Cutting the dication of 4-vinylbiphenyl into fragments: lower bounds in the Hubbard model

The neutral parent is C₁₄H₁₂, with the SMILES C=Cc1ccc(-c2ccccc2)cc1. Its 14 carbons, numbered in that order, have one π orbital each, and the 15 bonds are 1–2–…–12, 13–14, 3–14, 6–13 and 7–12. The Hamiltonian is H = −t Σ hᵢⱼ + U Σ nᵢ↑nᵢ↓, where hᵢⱼ = Σσ (c†ᵢσ cⱼσ + h.c.) hops along a bond. Here t = 1 and U = 6, so energies are in units of t.

We bound E₀, the lowest energy of this finite lattice model with 12 π electrons, using interacting pieces of at most six atoms.

Bounds are rounded outwards (lower ones down, upper ones up, after a tiny safety margin that can shift even round values). Gaps and percentages come from the printed numbers.

From above, the best determinant found, which breaks spin symmetry with |n↑ − n↓| up to 0.93, gives −6.737 and a matrix-product state of bond dimension 200 gives E₀ ≤ −9.032, with a hopping energy of −12.8. For a lower bound, put xᵢ = nᵢ − 1 and qᵢ = xᵢ²/2. Since Σxᵢ = −2, the on-site terms equal 6Σqᵢ − 6, and any multiple μ(Σxᵢ + 2) can be subtracted. If H is cut into pieces, E₀ is at least the sum of their lowest eigenvalues, each taken over all electron numbers N and spins S (Anderson's bound).

Start with the bonds. Each term is shared equally among those of the 15 pieces that contain it. Here μ = −3. Like pieces share a row.

piece | how many | N, S | energy ≥
−h₁₂ + 6q₁ + 3q₂ + 3x₁ + (3/2)x₂ | 1 | 1, 1/2 | −1.001
−h₂₃ + 3q₂ + 2q₃ + (3/2)x₂ + x₃ | 7 | 2, 0 | −1.125
−h₄₅ + 3(q₄ + q₅) + (3/2)(x₄ + x₅) | 6 | 1, 1/2 or 2, 0 | −1.001
−h₆₇ + 2(q₆ + q₇) + x₆ + x₇ | 1 | 2, 0 | −1.237

So E₀ ≥ −1.001 − 7×1.125 − 6×1.001 − 1.237 = −16.119. The pieces' ground states disagree: ⟨q₂⟩ is 0.122 in {2, 3} but 0.250 in {1, 2} (the symmetry-averaged trial state has 0.114). Moving a little of a term to the piece where it contributes the higher energy raises the sum.

The next table tunes the shares, then adds a free-electron piece that spans the whole graph (its minimum is −Σ|one-electron levels|), and then lets overlapping pieces trade terms Sᵢ·Sⱼ, xᵢxⱼ and longer hops that cancel in the sum. Each entry has its own tuned μ. A piece that lies inside a larger one is dropped. A linking piece is a bond that those rings miss, with its neighbours if that makes at most six.

pieces | how many | atoms in each | equal | tuned | free piece | trades | gap/hopping energy | seconds
bonds | 15 | 2 | −16.12 | −15.90 | −14.09 | −14.09 | 40% | 1.9
stars (an atom and its neighbours) | 13 | 3–4 | −11.72 | −11.01 | −11.01 | −10.87 | 14% | 3.3
connected triples | 19 | 3 | −12.62 | −11.93 | −11.88 | −11.31 | 18% | 2.8
hexagons with linking pieces | 4 | 5–6 | −10.39 | −9.69 | −9.69 | −9.59 | 4.4% | 17
connected sets of four | 27 | 4 | −11.97 | −10.59 | −10.59 | −10.51 | 12% | 10
bonds with all their neighbours | 14 | 4–6 | −11.51 | −10.36 | −10.36 | −10.20 | 9.1% | 16

For the hexagons with linking pieces, the three steps remove 52%, 0% and 7% of the equal shares' gap.

Here is a whole certificate on the hexagons with linking pieces, with the shares from the column “tuned” rounded. Here μ = −1.9, which leaves a constant of −2.2. A piece's slack is its mean in the trial state less its bound.

piece | copies | N, S | energy ≥ | slack
−(h₁₂ + h₂₃) − 0.25(h₃₄ + h₃,₁₄) + 6(q₁ + q₂) + 3.6q₃ + 0.6(q₄ + q₁₄) + 1.9(x₁ + x₂) + 1.2x₃ + 0.1(x₄ + x₁₄) | 1 | 5, 1/2 | −1.229 | 0.123
−0.75(h₃₄ + h₃,₁₄) − (h₄₅ + h₁₃,₁₄) − 0.65(h₅₆ + h₆,₁₃) + 2.4q₃ + 5.4(q₄ + q₁₄) + 5.45(q₅ + q₁₃) + 1.8q₆ + 0.7x₃ + 1.8(x₄ + x₁₄) + 1.75(x₅ + x₁₃) + 0.45x₆ | 1 | 6, 0 | −2.465 | 0.219
−0.35(h₅₆ + h₆,₁₃ + h₇₈ + h₇,₁₂) − h₆₇ + 0.55(q₅ + q₈ + q₁₂ + q₁₃) + 4.2q₆ + 4.05q₇ + 0.15(x₅ + x₈ + x₁₂ + x₁₃) + 1.45x₆ + 1.35x₇ | 1 | 5, 1/2 | −1.321 | 0.259
−0.65(h₇₈ + h₇,₁₂) − (h₈₉ + h₉,₁₀ + h₁₀,₁₁ + h₁₁,₁₂) + 1.95q₇ + 5.45(q₈ + q₁₂) + 6(q₉ + q₁₀ + q₁₁) + 0.55x₇ + 1.75(x₈ + x₁₂) + 1.9(x₉ + x₁₀ + x₁₁) | 1 | 5, 1/2 | −2.486 | 0.068

So E₀ ≥ −2.2 − 1.229 − 2.465 − 1.321 − 2.486 = −9.701. The slacks add up to 0.669, which is this certificate's gap, and 39% of that lies in the piece on {5, 6, 7, 8, 12, 13}. The best entry in the table of all the cuts gives −9.59 ≤ E₀ ≤ −9.032.